Local energies of the spin-(½, 1) XXZ two-leg ladder

Each cell n ∈ ℤ has spins aₙ and bₙ of lengths ½ and 1 (ħ = 1), and

H = Σₙ [aˣₙaˣₙ₊₁ + aʸₙaʸₙ₊₁ + bˣₙbˣₙ₊₁ + bʸₙbʸₙ₊₁ + 1.5 (aᶻₙaᶻₙ₊₁ + bᶻₙbᶻₙ₊₁ + aᶻₙbᶻₙ) + aˣₙbˣₙ + aʸₙbʸₙ].

Bound the ground-state energy per cell, e, by Barta's inequality with Jastrow functions.

Bounds are rounded outwards (lower ones down, upper ones and ⟨H⟩ up), but a fraction's decimal after ≈ is rounded to the nearest. Gaps come from the printed bounds.

Turning a₁, b₂, a₃, b₄, … by π about z leaves no positive off-diagonal element. The ground state is then nonnegative, so for any ψ > 0, e is an average of the local energy Hψ/ψ per cell over configurations, and at least its minimum. For spins of length s and z component m, put ψ = φ Π √binomial(2s, s + m). A step from m to m ± 1 then contributes s ∓ m in place of a square root. A pattern lists the sites in the order a₁, b₁, a₂, … and repeats. In patterns, +, 0 and − are m = 1, 0 and −1.

For φ = 1 the local energy is 2.625 on ↑+, −1.125 on ↑0, 0.125 on ↑−, −0.5 on ↑+↑0, −3.625 on ↑+↑−, −3 on ↑0↓+ and −6.125 on ↑−↓+, and a search of all patterns finds nothing lower than −6.125.

For φ = Πₙ u^((bᶻₙ)²), lowering aᶻₙ and raising aᶻₙ₊₁ multiplies φ by 1; lowering bᶻₙ and raising bᶻₙ₊₁, by u^(−2bᶻₙ + 2bᶻₙ₊₁ + 2); lowering aᶻₙ and raising bᶻₙ, by u^(2bᶻₙ + 1) (with the values before the move).

pattern | local energy | at u = 5/3
↑+ | 2.625 | 2.6250
↑0 | 0.375 − 0.5u − u² | −3.2361
↑− | 1.125 − u⁻¹ | 0.5250
↑+↑0 | −0.25 − 0.25u | −0.6667
↑0↓0 | −0.875 − 0.5u − u² | −4.4861
↑−↓+ | −3.125 − 2u⁻² − u⁻¹ | −4.4450

Each piece of the local energy depends on at most three consecutive spins, so a configuration is a path through overlapping words, and the lowest is a cycle. The table shows a few, including the lowest from a search of them all, the pattern ↑0↓0, so e ≥ −323/72 ≈ −4.4861.

For φ = Πₙ u^(2 aᶻₙbᶻₙ) v^((bᶻₙ)²) w^(2 bᶻₙaᶻₙ₊₁), lowering aᶻₙ and raising aᶻₙ₊₁ multiplies φ by u^(−2bᶻₙ + 2bᶻₙ₊₁) w^(−2bᶻₙ₋₁ + 2bᶻₙ); lowering bᶻₙ and raising bᶻₙ₊₁, by u^(−2aᶻₙ + 2aᶻₙ₊₁) v^(−2bᶻₙ + 2bᶻₙ₊₁ + 2) w^(−2aᶻₙ₊₁ + 2aᶻₙ₊₂); lowering aᶻₙ and raising bᶻₙ, by u^(−2bᶻₙ − 1) v^(2bᶻₙ + 1) w^(−2bᶻₙ₋₁ + 2aᶻₙ₊₁).

pattern | local energy | at u = 7/6, v = 3/2, w = 7/5
↑+ | 2.625 | 2.6250
↑0 | 0.375 − 0.5u⁻¹vw − v² | −2.7750
↑− | 1.125 − uv⁻¹w³ | −1.0092
↑+↑0 | −0.25 − 0.25u⁻¹vw⁻¹ | −0.4796
↑+↓− | −1.125 − 0.5u⁻⁴w⁴ − 2u⁻²v⁻²w² | −3.4418
↑0↓0 | −0.875 − 0.5(u⁻²v²w² + u⁻¹vw⁻¹ + u²v²w⁻²) | −3.7354
↑−↓+ | −2.625 − uv⁻¹w⁻³ − 2u²v⁻²w⁻² − 0.5u⁴w⁻⁴ | −3.7669
↑0↓+↓− | −0.625 − (1/3)(u⁻²w² + uv⁻¹w + u²) − (1/6)(u⁻²w⁴ + u⁻¹vw + u²w²) − (2/3)v⁻²w² | −3.7174

With words of five spins, the search finds no cycle below the pattern ↑−↓+, so e ≥ −3.7669.

For φ = Πₙ u^(2 aᶻₙbᶻₙ) v^(2 aᶻₙaᶻₙ₊₁) w^(bᶻₙbᶻₙ₊₁), lowering aᶻₙ and raising aᶻₙ₊₁ multiplies φ by u^(−2bᶻₙ + 2bᶻₙ₊₁) v^(−2aᶻₙ₋₁ + 2aᶻₙ₊₂); lowering bᶻₙ and raising bᶻₙ₊₁, by u^(−2aᶻₙ + 2aᶻₙ₊₁) w^(−bᶻₙ₋₁ + bᶻₙ − bᶻₙ₊₁ + bᶻₙ₊₂ − 1); lowering aᶻₙ and raising bᶻₙ, by u^(−2bᶻₙ − 1) v^(−2aᶻₙ₋₁ − 2aᶻₙ₊₁) w^(bᶻₙ₋₁ + bᶻₙ₊₁).

pattern | local energy | at u = 4/5, v = 3/4, w = 3/5
↑+ | 2.625 | 2.6250
↑0 | 0.375 − 0.5u⁻¹v⁻² − w⁻¹ | −2.4028
↑− | 1.125 − uv⁻²w⁻² | −2.8256
↑+↑0 | 0.75 − 0.25u⁻¹v⁻²w² − w | −0.0500
↑0↑− | −0.25u⁻¹v⁻²w⁻² − w − 0.5uv⁻² | −2.8543
↑0↓0 | −0.375 − 0.5(u⁻²w⁻¹ + u⁻¹v² + v² + u²w⁻¹) | −2.8432
↑−↓+ | −2.625 − uv²w² − 2u²w³ − 0.5u⁴v² | −3.17868
↑+↑+↓−↓− | 0.75 − 0.25u⁻⁴v⁻² − u⁻²w⁻¹ | −2.9392
↑+↓0↓−↑0 | 0.375 − 0.25(u⁻²v⁻² + u⁻¹) − 0.5(u⁻²w⁻¹ + w⁻¹) | −2.7674

With words of seven spins, the search finds no cycle below the pattern ↑−↓+, so e ≥ −3.17868.

A matrix-product state of bond dimension 32 gives e ≤ −2.961. Each row below optimizes one factor for every product of z components of its type and of even degree. Distances count places in the order above. The factors printed above were simplified, so a row of the same type can do better. A gap is the distance to −2.961 as a fraction of |e| ≈ 2.961.

products | factors | e ≥ | gap | some lowest patterns | ⟨H⟩ in ψ | time
one site | 1 | −4.456 | 50% | ↑0↓0, ↑−↓+ | −1.474 | 0.01 s
pairs, distance ≤ 1 | 3 | −3.720 | 26% | ↑+↓−, ↑0↓0, ↑−↓+ | −0.929 | 0.01 s
pairs, distance ≤ 2 | 5 | −3.090 | 4.4% | ↑0↓0, ↑−↓+, ↑+↑+↓−↓− | −2.526 | 0.03 s
pairs, distance ≤ 3 | 7 | −3.051 | 3.0% | ↑0↓0, ↑−↓+, ↑+↑+↓−↓− | −2.555 | 0.08 s
pairs, distance ≤ 4 | 9 | −3.042 | 2.7% | ↑0↓0, ↑−↓+, ↑+↑+↓−↓− | −2.527 | 0.5 s
degree ≤ 4, distance ≤ 2 | 9 | −3.066 | 3.5% | ↑+↓−, ↑0↓0, ↑−↓+ | −2.538 | 0.05 s
degree ≤ 4, distance ≤ 3 | 19 | −3.036 | 2.5% | ↑+↓−, ↑0↓0, ↑−↓+ | −2.569 | 0.4 s

So local energies and that state give −3.036 ≤ e ≤ −2.961. The lower bound comes from the optimized factors of the row “degree ≤ 4, distance ≤ 3”, by a separate certificate that is not printed. For comparison, locally translation-invariant density matrices on seven spins give e ≥ −2.997 (1 s), a gap of 0.036, which is 2.1 times narrower than the 0.075 of local energies. Altogether, with those density matrices, −2.997 ≤ e ≤ −2.961.